Three-index conditions on a few orbitals: 1,4-diazabutadiene (HNCHCHNH) with its H1–N1–C1–C2 dihedral at 30°, (6e, 6o)

The model geometry is planar C2h, with these bond lengths in Å: C1–N1, C2–N2 1.26; C1–C2 1.48; N1–H1, N2–H4 1.02; C1–H2, C2–H3 1.09. Angles: N1–C1–C2 127°, H2–C1–C2 116°, H1–N1–C1 115°. Dihedrals: N1–C1–C2–N2 180°, H1–N1–C1–C2 0°. From there the two halves turn rigidly about C1–N1, until the dihedral H1–N1–C1–C2 is 30°. H is the Coulomb Hamiltonian of 6 electrons in the 6 natural orbitals of a singlet CASSCF/6-31G solution, with 12 inner orbitals kept full. This finite model is defined by its integrals in double precision, and its lower bounds say nothing about the continuum.

Orbitals (main atomic weights):
1: σ(C1–N1); N1 2p 52%, C1 2p 27%
2: σ(N1–H1); N1 2p 55%, H1 1s 33%
3: π(C1–N1); N1 2p 54%, C1 2p 43%
4: π*(C1–N1); C1 2p 50%, N1 2p 44%
5: σ*(N1–H1); H1 1s 52%, N1 2p 24%
6: σ*(C1–N1); N1 2p 32%, C1 2p 26%, C1 2s 23%

The determinant Φ with occupations |222000⟩ lies at −186.8030 hartree. E is H's lowest singlet eigenvalue, in millihartree (mEh) from there, and −E will be called the correlation energy. On which orbitals must T1 and T2′ be imposed to mend the DQG lower bound?

Energy bounds are rounded outwards (lower ones down, upper ones up). The gaps and percentages that follow come from the printed numbers.

⟨H⟩ is linear in the one- and two-electron density matrices (the moments), so its minimum under conditions that every state obeys is a lower bound, here certified in interval arithmetic. The minimizing moments are called the optimum. With annihilators a, occupations n = a†a and their total N, ⟨B†B⟩ ≥ 0 for any linear combination B of monomials aa (D), a†a† (Q) or a†a (G). For aaa (T1) or a†aa (T2), the three-electron terms cancel in ⟨B†B + BB†⟩ ≥ 0. T2′ is ⟨B†B + CC†⟩ ≥ 0, where C is of type a†aa and B adds single annihilators to it. The moments are spin-invariant, and obey the sum rules ⟨X(N − 6)⟩ = ⟨XS_z⟩ = 0 for X = 1 or a†a.

Full CI (175 singlet functions) gives a state Ψ with the leading weights |222000⟩ 0.940, |220200⟩ 0.032, |121101⟩ 0.0065, |202020⟩ 0.0055, |211101⟩ 0.0028, |022002⟩ 0.0018 and occupations 1.981, 1.977, 1.921, 0.079, 0.022, 0.020. Ψ proves E ≤ −96.410 and is numerically exact, so a lower bound's gap to that is its own slack. DQG gives E ≥ −101.65 in 0.4 s, a gap of 5.24 mEh, or 5.4% of the correlation energy.

Restricted to k orbitals, T1 and T2′ are matrices with one row for each operator, or k(2k² − k + 1) spin-adapted rows. The DQG optimum, with (uncertified) occupations 1.979, 1.975, 1.913, 0.087, 0.025, 0.022, violates them by over 10⁻⁵ on 1 of the 15 pairs, 13 of the 20 triples and 15 of the 15 quadruples of orbitals. An eigenvalue is the least value of a condition's mean square over B with coefficients of norm 1. Each line below adds the conditions on one of the most violated sets to DQG, or on all sets of a size at once, as separate matrices.
orbitals | rows | lowest eigenvalue | E ≥ | DQG gap closed
{3,4} | 14 | −0.00008 | −101.65 | 0%
{2,5,6} | 48 | −0.0014 | −101.50 | 2.9%
{3,4,5} | 48 | −0.0013 | −101.60 | 1.0%
{1,5,6} | 48 | −0.0012 | −101.48 | 3.2%
{1,2,5,6} | 116 | −0.0041 | −100.35 | 25%
{2,3,4,5} | 116 | −0.0034 | −101.11 | 10%
{1,3,4,5} | 116 | −0.0021 | −101.51 | 2.7%
{1,2,3,4} | 116 | −0.0017 | −101.46 | 3.6%
all pairs | 210 | – | −101.65 | 0%
all triples | 960 | – | −101.16 | 9.4%
all quadruples | 1740 | – | −99.50 | 41%

Now grow the best of those quadruples, 1 [σ(C1–N1)], 2 [σ(N1–H1)], 5 [σ*(N1–H1)] and 6 [σ*(C1–N1)], by adding each time the orbital that exposes the lowest eigenvalue. The DQG optimum violates T1 on the set. Take B₁ = a₆↑a₁↓a₁↑ and B₂ = a₅↓a₂↑a₁↑ (braces are anticommutators).
rounded mean of | Ψ | DQG
{B₁†, B₁} = n₁↑n₁↓n₆↑ + (1−n₁↑)(1−n₁↓)(1−n₆↑) = 1 − n₁↑ − n₁↓ − n₆↑ + n₁↑n₁↓ + n₁↑n₆↑ + n₁↓n₆↑ | 0.0036 | 0.0042
{B₂†, B₂} = n₁↑n₂↑n₅↓ + (1−n₁↑)(1−n₂↑)(1−n₅↓) | 0.0018 | 0.0006
{B₁†, B₂} = [n₁↑ + (1−n₁↑)]a†₁↓a†₆↑a₅↓a₂↑ = a†₁↓a†₆↑a₅↓a₂↑ | 0.0014 | 0.0026
In the last column the cross term's size exceeds the Cauchy–Schwarz limit √(0.0042×0.0006) = 0.0016. For B = B₁ − 2B₂, ⟨B†B + BB†⟩ = 0.0042 + 4×0.0006 − 4×0.0026 = −0.0038, against 0.0052 in Ψ.
The DQG optimum violates T2′ on the set. Take B₁ = a†₆↓a₅↑a₁↑, B₂ = a†₆↓a₅↑a₂↑ and B₃ = a†₅↓a₅↑a₁↑.
rounded mean of | Ψ | DQG
{B₁†, B₁} = n₁↑n₅↑(1−n₆↓) + (1−n₁↑)(1−n₅↑)n₆↓ = n₆↓ + n₁↑n₅↑ − n₁↑n₆↓ − n₅↑n₆↓ | 0.0106 | 0.0093
{B₂†, B₂} = n₂↑n₅↑(1−n₆↓) + (1−n₂↑)(1−n₅↑)n₆↓ | 0.0036 | 0.0031
{B₃†, B₃} = n₁↑n₅↑(1−n₅↓) + (1−n₁↑)(1−n₅↑)n₅↓ | 0.0024 | 0.0016
{B₁†, B₂} = [n₅↑(1−n₆↓) − (1−n₅↑)n₆↓]a†₁↑a₂↑ = (n₅↑ − n₆↓)a†₁↑a₂↑ | 0.0052 | 0.0054
{B₁†, B₃} = −[n₁↑n₅↑ − (1−n₁↑)(1−n₅↑)]a†₅↓a₆↓ = (1 − n₁↑ − n₅↑)a†₅↓a₆↓ | −0.0023 | −0.0033
{B₂†, B₃} = −[n₅↑ + (1−n₅↑)]a†₂↑a†₅↓a₆↓a₁↑ = −a†₂↑a†₅↓a₆↓a₁↑ | −0.0008 | 0.0002
For B = B₁ − B₂ + B₃, the last column gives ⟨B†B + BB†⟩ = 0.0093 + 0.0031 + 0.0016 − 2×0.0054 − 2×0.0033 − 2×0.0002 = −0.0038, against 0.0032 in Ψ. With 116 rows on {1,2,5,6} (0.5 s), E ≥ −100.35: 25% of the DQG gap is closed.

Adding orbital 3 or 4 would expose an eigenvalue of −0.0020 or −0.0016, so 3 [π(C1–N1)] is next. The previous optimum violates T1 on the enlarged set. Take B₁ = a₅↑a₃↑a₁↑, B₂ = a₆↑a₃↑a₁↑ and B₃ = a₅↑a₂↑a₁↑.
rounded mean of | Ψ | optimum
{B₁†, B₁} = n₁↑n₃↑n₅↑ + (1−n₁↑)(1−n₃↑)(1−n₅↑) = 1 − n₁↑ − n₃↑ − n₅↑ + n₁↑n₃↑ + n₁↑n₅↑ + n₃↑n₅↑ | 0.00856 | 0.00746
{B₂†, B₂} = n₁↑n₃↑n₆↑ + (1−n₁↑)(1−n₃↑)(1−n₆↑) | 0.00252 | 0.00297
{B₃†, B₃} = n₁↑n₂↑n₅↑ + (1−n₁↑)(1−n₂↑)(1−n₅↑) | 0.00044 | 0.00005
{B₁†, B₂} = [n₁↑n₃↑ − (1−n₁↑)(1−n₃↑)]a†₅↑a₆↑ = −(1 − n₁↑ − n₃↑)a†₅↑a₆↑ | 0.00346 | 0.00368
{B₁†, B₃} = [n₁↑n₅↑ − (1−n₁↑)(1−n₅↑)]a†₃↑a₂↑ = −(1 − n₁↑ − n₅↑)a†₃↑a₂↑ | −0.00019 | −0.00040
{B₂†, B₃} = [n₁↑ + (1−n₁↑)]a†₃↑a†₆↑a₅↑a₂↑ = a†₃↑a†₆↑a₅↑a₂↑ | 0.00016 | 0.00051
For B = B₁ − B₂ + 3B₃, the last column gives ⟨B†B + BB†⟩ = 0.00746 + 0.00297 + 9×0.00005 − 2×0.00368 − 6×0.00040 − 6×0.00051 = −0.00194, against 0.00602 in Ψ.
The previous optimum violates T2′ on the enlarged set. Take B₁ = a†₆↓a₆↑a₂↑, B₂ = a†₆↓a₆↑a₁↑, B₃ = a†₃↓a₃↑a₁↑ and B₄ = a†₅↓a₅↑a₁↑, with {B₁†, B₃} = {B₁†, B₄} = 0.
rounded mean of | Ψ | optimum
{B₁†, B₁} = n₂↑n₆↑(1−n₆↓) + (1−n₂↑)(1−n₆↑)n₆↓ = n₆↓ + n₂↑n₆↑ − n₂↑n₆↓ − n₆↑n₆↓ | 0.00463 | 0.00457
{B₂†, B₂} = n₁↑n₆↑(1−n₆↓) + (1−n₁↑)(1−n₆↑)n₆↓ | 0.00302 | 0.00276
{B₃†, B₃} = n₁↑n₃↑(1−n₃↓) + (1−n₁↑)(1−n₃↑)n₃↓ | 0.00410 | 0.00238
{B₄†, B₄} = n₁↑n₅↑(1−n₅↓) + (1−n₁↑)(1−n₅↑)n₅↓ | 0.00243 | 0.00206
{B₁†, B₂} = [n₆↑(1−n₆↓) − (1−n₆↑)n₆↓]a†₂↑a₁↑ = (n₆↑ − n₆↓)a†₂↑a₁↑ | −0.00242 | −0.00253
{B₂†, B₃} = [n₁↑ + (1−n₁↑)]a†₃↓a†₆↑a₆↓a₃↑ = a†₃↓a†₆↑a₆↓a₃↑ | 0.00140 | 0.00174
{B₂†, B₄} = [n₁↑ + (1−n₁↑)]a†₅↓a†₆↑a₆↓a₅↑ = a†₅↓a†₆↑a₆↓a₅↑ | −0.00085 | −0.00113
{B₃†, B₄} = [n₁↑ + (1−n₁↑)]a†₃↑a†₅↓a₅↑a₃↓ = a†₃↑a†₅↓a₅↑a₃↓ | 0.00050 | 0.00052
For B = B₁ + 2B₂ − B₃ + B₄, the last column gives ⟨B†B + BB†⟩ = 0.00457 + 4×0.00276 + 0.00238 + 0.00206 − 4×0.00253 − 4×0.00174 − 4×0.00113 − 2×0.00052 = −0.00259, against 0.00356 in Ψ. With 230 rows on {1,2,3,5,6} (1.0 s), E ≥ −99.62: 39% of the DQG gap is closed.

Orbital 4 [π*(C1–N1)] comes last. The previous optimum violates T1 on the enlarged set. Take B₁ = a₅↑a₄↑a₂↓ and B₂ = a₄↓a₄↑a₃↑.
rounded mean of | Ψ | optimum
{B₁†, B₁} = n₂↓n₄↑n₅↑ + (1−n₂↓)(1−n₄↑)(1−n₅↑) = 1 − n₂↓ − n₄↑ − n₅↑ + n₂↓n₄↑ + n₂↓n₅↑ + n₄↑n₅↑ | 0.0026 | 0.0034
{B₂†, B₂} = n₃↑n₄↑n₄↓ + (1−n₃↑)(1−n₄↑)(1−n₄↓) | 0.0005 | 0.0000
{B₁†, B₂} = [n₄↑ + (1−n₄↑)]a†₂↓a†₅↑a₄↓a₃↑ = a†₂↓a†₅↑a₄↓a₃↑ | 0.0001 | 0.0015
In the last column B₂ has a mean square of about zero, which by Cauchy–Schwarz leaves no room for such a cross term. For B = B₁ − 2B₂, ⟨B†B + BB†⟩ = 0.0034 + 4×0.0000 − 4×0.0015 = −0.0026, against 0.0042 in Ψ.
The previous optimum violates T2′ on the enlarged set. Take B₁ = a†₄↓a₅↑a₁↑, B₂ = a†₄↓a₅↑a₂↑ and B₃ = a†₅↓a₅↑a₃↑.
rounded mean of | Ψ | optimum
{B₁†, B₁} = n₁↑(1−n₄↓)n₅↑ + (1−n₁↑)n₄↓(1−n₅↑) = n₄↓ − n₁↑n₄↓ + n₁↑n₅↑ − n₄↓n₅↑ | 0.00952 | 0.00871
{B₂†, B₂} = n₂↑(1−n₄↓)n₅↑ + (1−n₂↑)n₄↓(1−n₅↑) | 0.00310 | 0.00303
{B₃†, B₃} = n₃↑n₅↑(1−n₅↓) + (1−n₃↑)(1−n₅↑)n₅↓ | 0.00355 | 0.00294
{B₁†, B₂} = [(1−n₄↓)n₅↑ − n₄↓(1−n₅↑)]a†₁↑a₂↑ = −(n₄↓ − n₅↑)a†₁↑a₂↑ | 0.00465 | 0.00455
{B₁†, B₃} = −[n₅↑ + (1−n₅↑)]a†₁↑a†₅↓a₄↓a₃↑ = −a†₁↑a†₅↓a₄↓a₃↑ | −0.00053 | −0.00137
{B₂†, B₃} = −[n₅↑ + (1−n₅↑)]a†₂↑a†₅↓a₄↓a₃↑ = −a†₂↑a†₅↓a₄↓a₃↑ | 0.00036 | 0.00151
For B = B₁ − 2B₂ + B₃, the last column gives ⟨B†B + BB†⟩ = 0.00871 + 4×0.00303 + 0.00294 − 4×0.00455 − 2×0.00137 − 4×0.00151 = −0.00321, against 0.00437 in Ψ. With 402 rows on {1,2,3,4,5,6} (3.3 s), E ≥ −96.652: 95% of the DQG gap is closed, and 0.242 mEh (0.25% of the correlation energy) is left.

Leaving one orbital out loses part of the full gain, from DQG to T1 and T2′ on all orbitals:
orbital | occupation in Ψ | E ≥ | share of the full gain lost
1 [σ(C1–N1)] | 1.981 | −99.92 | 65%
2 [σ(N1–H1)] | 1.977 | −100.40 | 75%
3 [π(C1–N1)] | 1.921 | −99.51 | 57%
4 [π*(C1–N1)] | 0.079 | −99.62 | 59%
5 [σ*(N1–H1)] | 0.022 | −100.39 | 75%
6 [σ*(C1–N1)] | 0.020 | −99.70 | 61%